A moment bootstrap for the spinless t–V model on the three-leg ladder at n = 1/6

Spinless fermions move on an infinite one-dimensional lattice with sites A, B and C in each cell. Each cell's bonds, with the far end's cell offset in brackets, are of three types:
  α (legs): A–A(1), C–C(1), with t = 1, V = 2
  β (legs): B–B(1), with t = 1, V = 2
  γ (rungs): A–B, B–C, with t = 0.5, V = 1
Coordination numbers are 3 for A and C, and 4 for B.

  H = Σ_bonds [−t T_ij + V n_i n_j],

with T_ij = c†_i c_j + h.c. and n_i = c†_i c_i. There are n = 1/6 fermions per site, or 1/2 per cell, and e is the ground-state energy per site. Which families of operators raise the lower bound on e most?

Bounds on e are rounded outwards (lower ones down, upper ones up). Gaps and percentages come from the rounded bounds.

For any operators O_a, the matrix ⟨O_a† O_b⟩ is positive semidefinite. The expectation values (moments) of a ground state averaged over the symmetries of H obey this. So the least energy of all symmetric moments that do, and that have the given density, is a lower bound, which a sum of squares certifies. Sites are named by position, so B1 is site B of cell 1. The equations of motion
  [c(A1), H] = −[c(A0) + c(A2)] − 0.5 c(B1) + 2 [n(A0) + n(A2)] c(A1) + n(B1) c(A1),
  [c(B1), H] = −[c(B0) + c(B2)] − 0.5 [c(A1) + c(C1)] + 2 [n(B0) + n(B2)] c(B1) + [n(A1) + n(C1)] c(B1)
suggest which O to try.

Positive density matrices on single bonds, kept throughout, give e ≥ −0.45119. At that optimum the amplitudes g = ⟨c†_i c_j⟩ around site B have Σg² = 2 × 0.249995² + 2 × 0.176775² ≈ 0.187, about at Pauli's limit ⟨n⟩(1 − ⟨n⟩) = 0.24999 × 0.75001 ≈ 0.187. Operators are taken from windows: those of radius 0 to 8, counted in bonds, around the site A0 hold 1, 4, 9, 15, …, 39 and 45 sites. Taking as O every c_i and c†_i in the largest window gives −0.37025. With windows of radius 0, 1, 2, 3, 5 and 8 this bound is −0.45119, −0.45119, −0.39794, −0.38261, −0.37299 and −0.37025.

Upper bounds come from trial states. Uncorrelated sites, filled at random, have energy 2/27. A Hartree–Fock state with about equal densities on equivalent sites gives e ≤ −0.34678. Matrix-product states of bond dimension 16, 40 and 100 give e ≤ −0.35017, −0.35190 and −0.35219. A gap is the distance from a lower bound to −0.35219, relative to the energy 2/27 + 0.35219 ≈ 0.42626 gained over the uncorrelated sites.

Each round now tries every remaining family and keeps the best. One-site operators fill the window of radius 6, and the others that of radius 5, which has 40 bonds. Here a pair i, j is a bond; l is two bonds from i; ñ_i = n_i − ½. Adjoints are included. The 6-site ρ is the density matrix of the sites A0 B0 A1 B1 A2 B2. A ground state also has ⟨[H, O]⟩ = 0, which is tried for number-conserving O of low degree whose equation needs no new moments. Trials above a size limit were skipped. Each entry is the rise of the rounded lower bound, in percent of the distance 0.01806 from −0.37025 to the upper bound, and 0 stands for anything under 0.05.
family | new moments at first | round 1 | round 2 | round 3 | round 4 | round 5
{n_i, c†_i c_j} | 260 | 0 | 1.6 | 3.7 | kept | kept
c_i c_j | 74 | 0 | 0 | 0 | 0 | 0
ñ_i c_j | 426 | 33.8 | kept | kept | kept | kept
ñ_i ñ_j | 72 | 0 | 0 | 0 | 0.9 | 0.9
c_i c_l | 157 | 0 | 0 | 0 | 0 | 0
ñ_i c_l | 801 | 0 | not tried | not tried | not tried | not tried
6-site ρ | 241 | 0 | 10.8 | kept | kept | kept
⟨[H, O]⟩ = 0 | 0 | no equations | 0.9 | 0.9 | 1.3 | kept
Once ñ_i c_j is in, the gain from 6-site ρ grows from 0% to 10.8%. Once 6-site ρ is in, the gain from {n_i, c†_i c_j} grows from 1.6% to 3.7%.

In the ladder each row adds to those above it. The last columns are some uncertified means at one optimum. Sums and limits use their unrounded values.
added | moments | largest matrix | seconds for this solve alone | lower bound | gap | T_ij on α | T_ij on β | T_ij on γ | n_i n_j on γ | Σg² | Pauli's limit
bonds only | 8 | 2 | <0.1 | −0.45119 | 23% | 0.250 | 0.500 | 0.354 | 0.000 | 0.187 | 0.187
c_i | 66 | 45 | <0.1 | −0.37025 | 4.2% | 0.299 | 0.277 | 0.235 | 0.000 | 0.066 | 0.139
ñ_i c_j | 492 | 125 | 1 | −0.36414 | 2.8% | 0.308 | 0.252 | 0.230 | 0.002 | 0.058 | 0.130
6-site ρ | 689 | 125 | 2 | −0.36219 | 2.3% | 0.313 | 0.245 | 0.225 | 0.003 | 0.055 | 0.126
{n_i, c†_i c_j} | 917 | 125 | 3 | −0.36153 | 2.2% | 0.316 | 0.242 | 0.224 | 0.004 | 0.054 | 0.125
⟨[H, O]⟩ = 0 | 917 | 125 | 3 | −0.36130 | 2.1% | 0.314 | 0.246 | 0.224 | 0.005 | 0.055 | 0.127
ñ_i ñ_j | 1136 | 154 | 5 | −0.36113 | 2.1% | 0.315 | 0.246 | 0.224 | 0.005 | 0.055 | 0.127

From the bound −0.36113 after round 5, leaving out c_i costs 0.00946; ñ_i c_j costs 0.00398; 6-site ρ costs 0.00243; {n_i, c†_i c_j} costs 0.00090; ⟨[H, O]⟩ = 0 costs 0.00023; ñ_i ñ_j costs 0.00017.

The gap 0.00894 of the best bound splits among the terms of H by the difference of their uncertified means:
term | coefficient per site | mean in the bound | in the best trial state | part of the gap
T_ij on α bonds | −2/3 | 0.31455 | 0.31524 | −0.0005
n_i n_j on α bonds | 4/3 | 0.00065 | 0.00272 | 0.0028
T_ij on β bonds | −1/3 | 0.24603 | 0.23773 | 0.0028
n_i n_j on β bonds | 2/3 | 0.00156 | 0.00312 | 0.0010
T_ij on γ bonds | −1/3 | 0.22354 | 0.22324 | 0.0001
n_i n_j on γ bonds | 2/3 | 0.00479 | 0.00886 | 0.0027

Result: −0.36113 ≤ e ≤ −0.35219, a gap of 2.1%. The best mean-field energy found, −0.34678, is too high by 0.00541 to 0.01435.